Bounds on ground-state properties from bounds on energies: ClO at 3.10 Å (doublet), in 3-21G

ClO, with its nuclei 3.10 Å apart along z. Its nuclei are fixed at these points, in Å:
Cl 0 0 −0.992
O 0 0 2.108
We keep 13 electrons in 16 localized ROHF/3-21G orbitals of the doublet, and freeze 12 core electrons. Filled in Hartree–Fock: 1 = s(Cl), 2 = py(Cl), 3 = px(Cl), 4 = σ(Cl–O), 5 = s(O), 6 = px(O). Half filled: 7 = py(O). Empty: 8 = σ*(Cl–O). Outer (empty, and beyond the valence shells): 9–12 = s, px, py, pz on Cl; 13–16 = s, px, py, pz on O.

H is the Hamiltonian in these orbitals, defined by its integrals rounded to doubles, and E₀ is its lowest doublet energy, in this finite basis and not the continuum. Energies are in millihartree, measured from the Hartree–Fock energy, rounded to −531.45983 hartree. Hartree–Fock means the solution that our iterations reach, which need not be the lowest. Bounds are proved, rounding errors included, and other numbers are only computed. The bounds are rounded outwards, and the windows between them come from the printed numbers. A solve can stop short of its optimum, usually by under 0.1 millihartree, so two solves of the same program can differ slightly.

A lower bound L comes from a semidefinite program that writes H − L as a sum of squares, plus terms that vanish at this electron number and spin. The P, Q and G conditions supply the squares O†O in which O is a sum of terms a_p a_q (P), of terms a†_p a†_q (Q), or of terms a†_p a_q and a constant (G). The T2′ condition supplies (C + u)†(C + u) + (C + v)(C + v)†, whose three-body parts cancel. Here C is a sum of cubic terms a†_p a_q a_r, and u and v are sums of single annihilators. We take the state with S_z = S, and use the terms of T2′ that change S_z by ½. The dual program minimizes the energy over one- and two-electron density matrices that give the vanishing terms a zero mean and no allowed square a negative one. No real state need have these relaxed density matrices.

An upper bound comes from a trial state, for which we try two or more choices of orbitals and starting point, suggested by a rough solve with T2′, and keep the most promising. Apart from the bound, we compute the state's second-order perturbation correction, from a random sample of its terms if there are too many to sum. After the rough solve, each solve starts near the trial state's density matrices or from an earlier solution, so a relaxed value that hardly affects the lower bound can stay too close to the trial state's.

A selected-CI trial state of about 1 million determinants in natural orbitals gives E₀ ≤ −303.96, and second-order perturbation theory would lower its energy by less than 0.01. P, Q and G give E₀ ≥ −340.29, so the window between the bounds is 36.33 wide. Adding T2′ gives E₀ ≥ −307.91, a window of 3.95.

To bound the mean of an observable A, let E(λ) be the lowest doublet energy of H + λ(A − m), where m is the trial state's mean, rounded. Every lowest doublet of H has E(λ) ≤ E₀ + λ(⟨A⟩ − m), and E₀ ≤ U = −303.96. So a lower bound L on E(λ) gives ⟨A⟩ ≥ m − (U − L)/λ if λ > 0, and ⟨A⟩ ≤ m + (U − L)/|λ| if λ < 0.

If the window is W at λ = 0 and L falls by χλ²/2, the best |λ| is √(2W/χ), which bounds ⟨A⟩ to within √(2Wχ). We estimate χ as 2σ²/Δ, where σ² is the squared norm of (A − m)ψ and Δ is its mean excitation energy, both within the determinants of the trial state ψ. Each solve also gives the relaxed mean of A, and so that of H itself, which is L − λ(relaxed mean of A − m). At the best λ this equals U. So we raise |λ| if it lies below U, and lower |λ| if it lies above. For each sign we stop when it is near U, when the relaxed mean of A is nearly at the end of its range, or after four tries.

Observable 1 is the product S·S′ of the spins in the orbitals (σ(Cl–O) ± σ*(Cl–O))/√2, which lie mostly at the bond's two ends. Its mean is −0.375 in Hartree–Fock and m = −0.487 in the trial state. The relaxed density matrices give −0.187 with P, Q and G, and −0.166 with T2′. Here σ² = 0.18 and Δ = 200, so χ ≈ 0.0018.

With P, Q and G, W ≈ 36, so we start at |λ| = 200 and expect ±0.36.
λ | relaxed mean of A | E(λ) ≥ | ⟨A⟩ | relaxed mean of H − U
200 | −0.708 | −367.53 | ≥ m − 63.57/200 ≥ −0.805 | −19
300 | −0.725 | −390.67 | ≥ m − 86.71/300 ≥ −0.777 | −15
400 | −0.731 | −414.76 | ≥ m − 110.80/400 ≥ −0.764 | −13
510 | −0.735 | −441.86 | ≥ m − 137.90/510 ≥ −0.758 | −11
−200 | 0.060 | −443.47 | ≤ m + 139.51/200 ≤ 0.211 | −30
−520 | 0.229 | −656.42 | ≤ m + 352.46/520 ≤ 0.191 | 20
−430 | 0.216 | −592.52 | ≤ m + 288.56/430 ≤ 0.185 | 14
−370 | 0.201 | −550.76 | ≤ m + 246.80/370 ≤ 0.181 | 8
So −0.758 ≤ ⟨A⟩ ≤ 0.181. The lower end is no news, as A ≥ −0.75 in any state.

With T2′, W ≈ 4.0, so we start at |λ| = 67 and expect ±0.12.
λ | relaxed mean of A | E(λ) ≥ | ⟨A⟩ | relaxed mean of H − U
67 | −0.635 | −312.28 | ≥ m − 8.32/67 ≥ −0.612 | 1.6
56 | −0.620 | −310.73 | ≥ m − 6.77/56 ≥ −0.608 | 0.7
−67 | 0.004 | −340.25 | ≤ m + 36.29/67 ≤ 0.055 | −3.4
−200 | 0.024 | −406.38 | ≤ m + 102.42/200 ≤ 0.026 | −0.2
So −0.608 ≤ ⟨A⟩ ≤ 0.026.

Observable 2 is the number of electrons in the outer orbitals. Its mean is 0.000 in Hartree–Fock and m = 0.064 in the trial state. The relaxed density matrices give 0.090 with P, Q and G, and 0.070 with T2′. Here σ² = 0.12 and Δ = 3100, so χ ≈ 7.7×10⁻⁵.

With P, Q and G, W ≈ 36, so we start at |λ| = 970 and expect ±0.074.
λ | relaxed mean of A | E(λ) ≥ | ⟨A⟩ | relaxed mean of H − U
970 | 0.032 | −351.26 | ≥ m − 47.30/970 ≥ 0.015 | −16
1300 | 0.025 | −363.16 | ≥ m − 59.20/1300 ≥ 0.018 | −8
1500 | 0.022 | −371.31 | ≥ m − 67.35/1500 ≥ 0.019 | −4
−970 | 5.191 | −1335.13 | ≤ m + 1031.17/970 ≤ 1.128 | 3942
−97 | 0.106 | −343.58 | ≤ m + 39.62/97 ≤ 0.473 | −36
−270 | 0.147 | −354.09 | ≤ m + 50.13/270 ≤ 0.250 | −28
−360 | 0.182 | −363.11 | ≤ m + 59.15/360 ≤ 0.229 | −17
So 0.019 ≤ ⟨A⟩ ≤ 0.229.

With T2′, W ≈ 4.0, so we start at |λ| = 320 and expect ±0.025.
λ | relaxed mean of A | E(λ) ≥ | ⟨A⟩ | relaxed mean of H − U
320 | 0.045 | −310.36 | ≥ m − 6.40/320 ≥ 0.044 | −0.3
−320 | 0.133 | −318.05 | ≤ m + 14.09/320 ≤ 0.109 | 8.0
−180 | 0.097 | −311.16 | ≤ m + 7.20/180 ≤ 0.104 | −1.3
−210 | 0.103 | −312.23 | ≤ m + 8.27/210 ≤ 0.104 | −0.1
So 0.044 ≤ ⟨A⟩ ≤ 0.104.

Observable 3 is the bond order, half the occupation of σ(Cl–O) minus half that of σ*(Cl–O). Its mean is 1.000 in Hartree–Fock and m = 0.159 in the trial state. The relaxed density matrices give 0.122 with P, Q and G, and 0.081 with T2′. Here σ² = 0.71 and Δ = 520, so χ ≈ 0.0027.

With P, Q and G, W ≈ 36, so we start at |λ| = 160 and expect ±0.44.
λ | relaxed mean of A | E(λ) ≥ | ⟨A⟩ | relaxed mean of H − U
160 | −0.366 | −382.53 | ≥ m − 78.57/160 ≥ −0.333 | 5
−160 | 0.652 | −381.51 | ≤ m + 77.55/160 ≤ 0.644 | 1
So −0.333 ≤ ⟨A⟩ ≤ 0.644.

With T2′, W ≈ 4.0, so we start at |λ| = 54 and expect ±0.15.
λ | relaxed mean of A | E(λ) ≥ | ⟨A⟩ | relaxed mean of H − U
54 | −0.069 | −317.34 | ≥ m − 13.38/54 ≥ −0.089 | −1.1
65 | −0.085 | −319.91 | ≥ m − 15.95/65 ≥ −0.087 | −0.1
−54 | 0.350 | −312.16 | ≤ m + 8.20/54 ≤ 0.311 | 2.1
−43 | 0.307 | −310.24 | ≤ m + 6.28/43 ≤ 0.306 | 0.1
So −0.087 ≤ ⟨A⟩ ≤ 0.306.

Observable 4 is the probability n↑n↓ that σ*(Cl–O) holds two electrons. Its mean is 0.000 in Hartree–Fock and m = 0.311 in the trial state. The relaxed density matrices give 0.424 with P, Q and G, and 0.420 with T2′. Here σ² = 0.21 and Δ = 490, so χ ≈ 8.6×10⁻⁴.

With P, Q and G, W ≈ 36, so we start at |λ| = 290 and expect ±0.25.
λ | relaxed mean of A | E(λ) ≥ | ⟨A⟩ | relaxed mean of H − U
290 | 0.028 | −393.93 | ≥ m − 89.97/290 ≥ 0.000 | −8
330 | 0.022 | −405.36 | ≥ m − 101.40/330 ≥ 0.003 | −6
−290 | 0.990 | −523.03 | ≤ m + 219.07/290 ≤ 1.067 | −22
−480 | 0.993 | −652.43 | ≤ m + 348.47/480 ≤ 1.037 | −21
−770 | 0.995 | −850.51 | ≤ m + 546.55/770 ≤ 1.021 | −20
−1200 | 0.996 | −1144.72 | ≤ m + 840.76/1200 ≤ 1.012 | −19
So 0.003 ≤ ⟨A⟩ ≤ 1.012. The upper end is no news, as A ≤ 1 in any state.

With T2′, W ≈ 4.0, so we start at |λ| = 96 and expect ±0.083.
λ | relaxed mean of A | E(λ) ≥ | ⟨A⟩ | relaxed mean of H − U
96 | 0.174 | −314.02 | ≥ m − 10.06/96 ≥ 0.206 | 3.1
70 | 0.207 | −310.85 | ≥ m − 6.89/70 ≥ 0.212 | 0.4
−96 | 0.984 | −367.28 | ≤ m + 63.32/96 ≤ 0.971 | 1.3
−83 | 0.982 | −358.53 | ≤ m + 54.57/83 ≤ 0.969 | 1.1
−73 | 0.981 | −351.82 | ≤ m + 47.86/73 ≤ 0.967 | 1.0
So 0.212 ≤ ⟨A⟩ ≤ 0.967.

Observable 5 is the dipole moment along z, in atomic units, with the nuclei and any core included. Its mean is 0.711 in Hartree–Fock and m = 0.027 in the trial state. The relaxed density matrices give 0.350 with P, Q and G, and 0.082 with T2′. Here σ² = 2.5 and Δ = 770, so χ ≈ 0.0065.

With P, Q and G, W ≈ 36, so we start at |λ| = 110 and expect ±0.68.
λ | relaxed mean of A | E(λ) ≥ | ⟨A⟩ | relaxed mean of H − U
110 | −5.852 | −628.80 | ≥ m − 324.84/110 ≥ −2.927 | 322
31 | −1.124 | −349.65 | ≥ m − 45.69/31 ≥ −1.447 | −10
40 | −1.664 | −362.46 | ≥ m − 58.50/40 ≥ −1.436 | 9
36 | −1.426 | −356.14 | ≥ m − 52.18/36 ≥ −1.423 | 0
−110 | 5.709 | −651.17 | ≤ m + 347.21/110 ≤ 3.184 | 278
−33 | 1.461 | −367.66 | ≤ m + 63.70/33 ≤ 1.958 | −16
−43 | 1.976 | −384.51 | ≤ m + 80.55/43 ≤ 1.901 | 3
So −1.423 ≤ ⟨A⟩ ≤ 1.901.

With T2′, W ≈ 4.0, so we start at |λ| = 35 and expect ±0.23.
λ | relaxed mean of A | E(λ) ≥ | ⟨A⟩ | relaxed mean of H − U
35 | −1.317 | −322.94 | ≥ m − 18.98/35 ≥ −0.516 | 28.1
11 | −0.043 | −307.89 | ≥ m − 3.93/11 ≥ −0.331 | −3.2
18 | −0.284 | −309.04 | ≥ m − 5.08/18 ≥ −0.256 | 0.5
−35 | 1.305 | −326.85 | ≤ m + 22.89/35 ≤ 0.681 | 21.8
−13 | 0.403 | −309.94 | ≤ m + 5.98/13 ≤ 0.487 | −1.1
−16 | 0.509 | −311.23 | ≤ m + 7.27/16 ≤ 0.482 | 0.4
So −0.256 ≤ ⟨A⟩ ≤ 0.482.

Observable 6 is the number of electrons in the orbitals that Hartree–Fock leaves empty. Its mean is 0.000 in Hartree–Fock and m = 0.922 in the trial state. The relaxed density matrices give 1.346 with P, Q and G, and 1.336 with T2′. Here σ² = 0.84 and Δ = 830, so χ ≈ 0.0020.

With P, Q and G, W ≈ 36, so we start at |λ| = 190 and expect ±0.38.
λ | relaxed mean of A | E(λ) ≥ | ⟨A⟩ | relaxed mean of H − U
190 | 0.348 | −396.36 | ≥ m − 92.40/190 ≥ 0.435 | 17
150 | 0.424 | −374.88 | ≥ m − 70.92/150 ≥ 0.449 | 4
−190 | 2.084 | −544.77 | ≤ m + 240.81/190 ≤ 2.190 | −20
−290 | 2.110 | −662.34 | ≤ m + 358.38/290 ≤ 2.158 | −14
−380 | 2.138 | −770.48 | ≤ m + 466.52/380 ≤ 2.150 | −4
So 0.449 ≤ ⟨A⟩ ≤ 2.150.

With T2′, W ≈ 4.0, so we start at |λ| = 63 and expect ±0.13.
λ | relaxed mean of A | E(λ) ≥ | ⟨A⟩ | relaxed mean of H − U
63 | 0.669 | −314.41 | ≥ m − 10.45/63 ≥ 0.756 | 5.5
39 | 0.768 | −309.49 | ≥ m − 5.53/39 ≥ 0.780 | 0.5
−63 | 2.049 | −373.73 | ≤ m + 69.77/63 ≤ 2.030 | 1.2
−55 | 2.046 | −364.73 | ≤ m + 60.77/55 ≤ 2.027 | 1.0
So 0.780 ≤ ⟨A⟩ ≤ 2.027.